Ground-state bootstrap of coupled anharmonic modes

On the whole of ℝ², with ħ = 1, H = ½(p_x² + p_y²) + V and
  V = x² + x⁴ + 0.25y⁴ − 0.1x²y² − 0.5xy − 0.5y³.
Bound the ground energy E₀ on both sides.

Bounds, including derived ones, are rounded outwards (lower ones down, upper ones up). Widths and growth factors come from the printed numbers, and keep two significant digits.

The partial derivatives of V are
  V_x = 4x³ − 0.2xy² + 2x − 0.5y
  V_y = −0.2x²y + y³ − 1.5y² − 0.5x
Stationarity, ⟨[H, O]⟩ = 0, gives
  O = xp_x: ⟨p_x²⟩ = 4⟨x⁴⟩ − 0.2⟨x²y²⟩ + 2⟨x²⟩ − 0.5⟨xy⟩
  O = yp_y: ⟨p_y²⟩ = −0.2⟨x²y²⟩ + ⟨y⁴⟩ − 1.5⟨y³⟩ − 0.5⟨xy⟩
  O = p_x: 4⟨x³⟩ − 0.2⟨xy²⟩ + 2⟨x⟩ − 0.5⟨y⟩ = 0
  O = p_y: −0.2⟨x²y⟩ + ⟨y³⟩ − 1.5⟨y²⟩ − 0.5⟨x⟩ = 0
So E₀ = ⟨ε⟩, with ε = 3x⁴ − 0.3x²y² + 0.75y⁴ − 1.25y³ + 2x² − xy.

Every state has ⟨O†O⟩ ≥ 0, and the ground state also has ⟨O†[H, O]⟩ ≥ 0, as O cannot lower its energy. For O = ∂_x + W, with a polynomial W, these are ⟨P⟩ ≥ 0 and ⟨N⟩ ≥ 0, where
  P = xV_x + W² − W_x, N = ½V_xx − 2WV_x + 0.5|∇W|², and likewise in the other variables.

From below:
  O = ∂_x − 0.02 + 1.7x − 0.27y + 0.13x² + 0.03y²: P₁ = 4.0169x⁴ − 0.1922x²y² + 0.0009y⁴ + 0.442x³ − 0.0702x²y + 0.102xy² − 0.0162y³ + 4.8848x² − 1.418xy + 0.0717y² − 0.328x + 0.0108y − 1.6996
  O = ∂_y − 0.43 − 0.21x + 0.15y − 0.19x² + 0.28y²: P₂ = 0.0361x⁴ − 0.3064x²y² + 1.0784y⁴ + 0.0798x³ − 0.057x²y − 0.1176xy² − 1.416y³ + 0.2075x² − 0.563xy − 0.2183y² + 0.1806x − 0.689y + 0.0349
  ε − 0.5P₁ − 0.5P₂ = 0.9735x⁴ − 0.0507x²y² + 0.21035y⁴ − 0.2609x³ + 0.0636x²y + 0.0078xy² − 0.5339y³ − 0.54615x² − 0.0095xy + 0.0733y² + 0.0737x + 0.3391y + 0.83235
This equals 0.64 + vᵀGv, where the positive pivots of G's Gaussian elimination show that it is a sum of squares:
  v = (y², x², y, x, 1), G = [0.21035, −0.02535, −0.26695, 0.0039, −0.134; −0.02535, 0.9735, 0.0318, −0.13045, −0.286; −0.26695, 0.0318, 0.3413, −0.00475, 0.16955; 0.0039, −0.13045, −0.00475, 0.02585, 0.03685; −0.134, −0.286, 0.16955, 0.03685, 0.19235], pivots ≈ 0.21, 0.97, 0.0025, 0.0084, 0.013
Hence E₀ ≥ 0.64.

From above:
  O = ∂_x + 2.6x: N₃ = −20.8x⁴ + 1.04x²y² − 4.4x² + 2.6xy − 0.1y² + 4.38
  O = ∂_y + 1.6y: N₄ = 0.64x²y² − 3.2y⁴ + 4.8y³ − 0.1x² + 1.6xy + 1.5y² − 1.5y + 1.28
  −ε − 0.22N₃ − 0.28N₄ − 0.06V_x − 0.41V_y = 1.576x⁴ − 0.108x²y² + 0.146y⁴ − 0.24x³ + 0.082x²y + 0.012xy² − 0.504y³ − 1.004x² − 0.02xy + 0.217y² + 0.085x + 0.45y − 1.322
This equals −1.64 + vᵀGv:
  v = (y², x², y, x, 1), G = [0.146, −0.054, −0.252, 0.006, −0.12; −0.054, 1.576, 0.041, −0.12, −0.52; −0.252, 0.041, 0.457, −0.01, 0.225; 0.006, −0.12, −0.01, 0.036, 0.0425; −0.12, −0.52, 0.225, 0.0425, 0.318], pivots ≈ 0.15, 1.6, 0.020, 0.026, 0.014
Hence E₀ ≤ 1.64.

Give weight 1 to x and y and weight 2 to each momentum. Both conditions, for all O up to a total weight, and stationarity, for products of two such O, form a semidefinite program in the moments. Its least and greatest ⟨H⟩ bound E₀, and its duals are checked exactly. The width between the bounds is relative to the zero-point energy, E₀ − min V ≈ 1.58.

constraints | free moments | lower | upper | width | seconds
⟨V⟩ with position moments only | 14 | −0.5855 | none | — | 0.01
weight 2, without ⟨O†[H, O]⟩ ≥ 0 | 11 | 0.65 | none | — | 0.02
weight 2 (8 operators) | 17 | 0.65 | 1.52 | 0.55 | 0.03
weight 3 (16 operators) | 35 | 0.9843 | 1.047 | 0.040 | 0.06
weight 4 (30 operators) | 52 | 0.993734 | 0.9965 | 0.0018 | 0.3
weight 5 (50 operators) | 85 | 0.99380789 | 0.9938158 | 5.0×10⁻⁶ | 2
weight 6 (80 operators) | 115 | 0.99380824 | 0.99380832 | 5.1×10⁻⁸ | 11

Trial states give E₀ ≤ 1.007 (Hartree product) and E₀ ≤ 0.99380826 (44 oscillator states a variable). The bootstrap's upper bound passes the first at weight 4.

With constraints left out at weight 4, each bound's distance from the opposite end of the best interval, [0.99380824, 0.99380826], grows by the factor in brackets:

restriction | lower | upper
momenta appear in no product | 0.977 (×230) | 1.50 (×190)
no product of two momenta | 0.99334 (×6.3) | 0.9977 (×1.4)
no O above weight 2 mixes variables | 0.99326 (×7.4) | 1.006 (×4.5)
no O of weight 4 acts on x | 0.9926 (×16) | 1.015 (×7.9)
no O of weight 4 acts on y | 0.9852 (×120) | 1.037 (×16)

The same constraints bound other means. The further columns are uncertified.

mean of | certified at weight 4 | a loose optimum at weight 2, without ⟨O†[H, O]⟩ ≥ 0 | Hartree product state
x | [0.1106, 0.1120] | 0.065 | 0.11
y | [0.946, 0.958] | 0.63 | 0.96
x² | [0.25353, 0.25392] | 0.32 | 0.25
y² | [1.441, 1.453] | 1.47 | 1.44
xy | [0.1508, 0.1524] | 0.19 | 0.10
x⁴ | [0.17776, 0.17814] | 0.10 | 0.17
p_x² | [1.06542, 1.06579] | 0.86 | 1.06

The covariance of x and y is in [0.0435, 0.0478], so they are correlated. The variance of x is at least 0.24, so the dipole sum rule makes its polarizability at least 4 × 0.24² ≥ 0.230. The harmonic approximation min V + ½Σω, with min V ≈ −0.585 and ω ≈ 1.50, 1.95, gives 1.14, which is provably too high.